The best shape of cluster for the ionic t–V model on the diamond lattice at n = 1/2

Spinless fermions move on an infinite three-dimensional lattice with sites A and B in each cell. Each cell's bonds, with the far end's cell offset in brackets, are A–B, B–A(1,0,0), B–A(0,1,0), B–A(0,0,1). Each site has four bonds.

  H = Σ_bonds [−t T_ij + V q_i q_j] + Σ_sites ε q_i,

with T_ij = c†_i c_j + h.c. and q_i = n_i − ½. Here t = 1 and V = 3; ε = 1 on A; ε = −1 on B. There are n = 1/2 fermions per site, or 1 per cell, and e is the ground-state energy per site.

Which of these clusters of six sites gives the highest lower bound on e? Sites are named by position, so B100 is site B of cell (1,0,0).
  (a) A001 B001 B010 A011 B100 A110
  (b) A011 B011 A012 B101 B110 A111
  (c) B010 A011 B011 B100 A110 B110
  (d) A010 B010 A011 A100 B100 A110
  (e) A000 B000 A001 B001 A010 A100
  (f) A011 B011 B101 B110 A111 B111
  (g) A001 B001 B010 A011 B100 A101
  (h) A011 B011 A101 B101 B110 A111
  (i) B000 A001 B001 A010 B010 A011

Bounds are rounded outwards (lower ones down, upper ones up). Gaps come from the printed numbers.

Averaging a ground state over the lattice's symmetries keeps its energy and gives equivalent terms equal means. So if a cluster operator h has the same total coefficient, for each type of term, as one cell of H − μ Σ q_i, then 2e = ⟨h⟩, which is at least the lowest level λ of h over all sectors of particle number. Each bound has its own best μ, and a cluster's means refer to a mixture of the lowest states of h with the right density. A cell has four bonds, so with the sites numbered as listed, equal weights are:
cluster | bonds | shape | weight of a bond | of a site (A, B)
(a) | 12 24 34 36 56 | path | 4/5 | 1/3, 1/3
(b) | 12 23 26 46 56 | tree | 4/5 | 1/3, 1/3
(c) | 12 15 23 45 56 | tree | 4/5 | 1/2, 1/4
(d) | 12 23 26 45 56 | tree | 4/5 | 1/4, 1/2
(e) | 12 23 25 26 34 | tree | 4/5 | 1/4, 1/2
(f) | 12 25 35 45 56 | tree | 4/5 | 1/2, 1/4
(g) | 12 24 26 34 56 | tree | 4/5 | 1/3, 1/3
(h) | 12 26 34 46 56 | tree | 4/5 | 1/3, 1/3
(i) | 12 14 23 36 45 56 | 6-ring | 2/3 | 1/3, 1/3

Upper bounds come from trial states. Uncorrelated sites, filled at random so as to minimize just the on-site terms, have energy −2. A Hartree–Fock state with about equal densities on equivalent sites gives e ≤ −2.1752. Separate rods holding 19/24 of the bonds, in matrix-product states of bond dimension 50, give e ≤ −2.1316. A gap is the distance from a lower bound to −2.1752, relative to the energy −2 + 2.1752 = 0.1752 gained over the uncorrelated sites.

Each bound is at its best μ. N lists the particle numbers in one optimal mixture, with uncertified probabilities.
cluster | equal weights | optimized weights | gap | N | seconds
(a) | −2.5733 | −2.4615 | 163% | 3 | 0.1
(b) | −2.4322 | −2.2732 | 56% | 3 | <0.1
(c) | −2.3575 | −2.2843 | 62% | 2 (0.06), 3 (0.03), 4 (0.90), others (0.01) | 0.1
(d) | −2.3575 | −2.2843 | 62% | 2 (0.90), 3 (0.03), 4 (0.06), others (0.01) | 0.1
(e) | −2.3172 | −2.1940 | 11% | 1 (0.02), 2 (0.93), 4 (0.03), 5 (0.02) | <0.1
(f) | −2.3172 | −2.1940 | 11% | 1 (0.02), 2 (0.03), 4 (0.93), 5 (0.02) | 0.1
(g) | −2.5460 | −2.2828 | 61% | 2 (0.05), 3 (0.93), 5 (0.02) | <0.1
(h) | −2.5460 | −2.2828 | 61% | 1 (0.02), 3 (0.93), 4 (0.05) | <0.1
(i) | −2.4615 | −2.4615 | 163% | 3 | <0.1

Clusters (e) and (f) tie for best either way. More bonds do not settle it: (i) has 6, against 5 in (e).

For (e), at μ = 5.308, h is the sum over rows of the coefficient times the average of the operators.
operators | equal share | mean at equal shares (uncertified) | optimized coefficient, rounded
T_ij, total −4:
  T_12, T_25, T_26 | 3/5 | 0.29 | −3.216
  T_23 | 1/5 | 0.20 | −0.7
  T_34 | 1/5 | 0.50 | −0.084
q_i q_j, total 12:
  q_1 q_2, q_2 q_5, q_2 q_6 | 3/5 | −0.21 | 5.648
  q_2 q_3 | 1/5 | −0.18 | 6.398
  q_3 q_4 | 1/5 | −0.24 | −0.046
q_i on A, total −4.308:
  q_1, q_5, q_6 | 3/4 | −0.41 | −2.309
  q_3 | 1/4 | −0.42 | −1.999
q_i on B, total −6.308:
  q_2 | 1/2 | 0.40 | −6.294
  q_4 | 1/2 | 0.43 | −0.014
With 0, 1, 2, … fermions the lowest levels are about 8.31, −4.388, −4.388, −4.30, −4.388, −4.388, −2.31. The proved minimum gives e ≥ −4.3881/2 ≥ −2.1941. A separate certificate, not shown, has less rounded coefficients, and its own minimum over all particle numbers gives −2.1940. Equal weights let ⟨T_34⟩ exceed ⟨T_23⟩ by 0.30, and the optimum brings both to about 0.20.

The gap 0.0188 of (e) splits among the terms of H by the difference of their uncertified means:
term | coefficient per site | mean in the bound | in the best trial state | part of the gap
T_ij | −2 | 0.20225 | 0.16985 | 0.06480
q_i q_j | 6 | −0.22388 | −0.22767 | −0.02274
q_i on A | 0.5 | −0.44620 | −0.46953 | −0.01167
q_i on B | −0.5 | 0.44620 | 0.46953 | −0.01167
These approximate parts add up to 0.01872.

Two shapes can share H, each adding its own λ. Pairing (e) with (a), (b), (c), (d), (f), (g), (h) or (i) gains nothing at this precision.

Result: −2.1940 ≤ e ≤ −2.1752, a gap of 11%. The lower bound comes from the separate certificate for cluster (e).

With V tripled, the optimized bounds become (a) −5.1983, (b) −5.1038, (c) −5.1080, (d) −5.1080, (e) −5.0720, (f) −5.0720, (g) −5.1072, (h) −5.1072 and (i) −5.1983, so the lead is unchanged.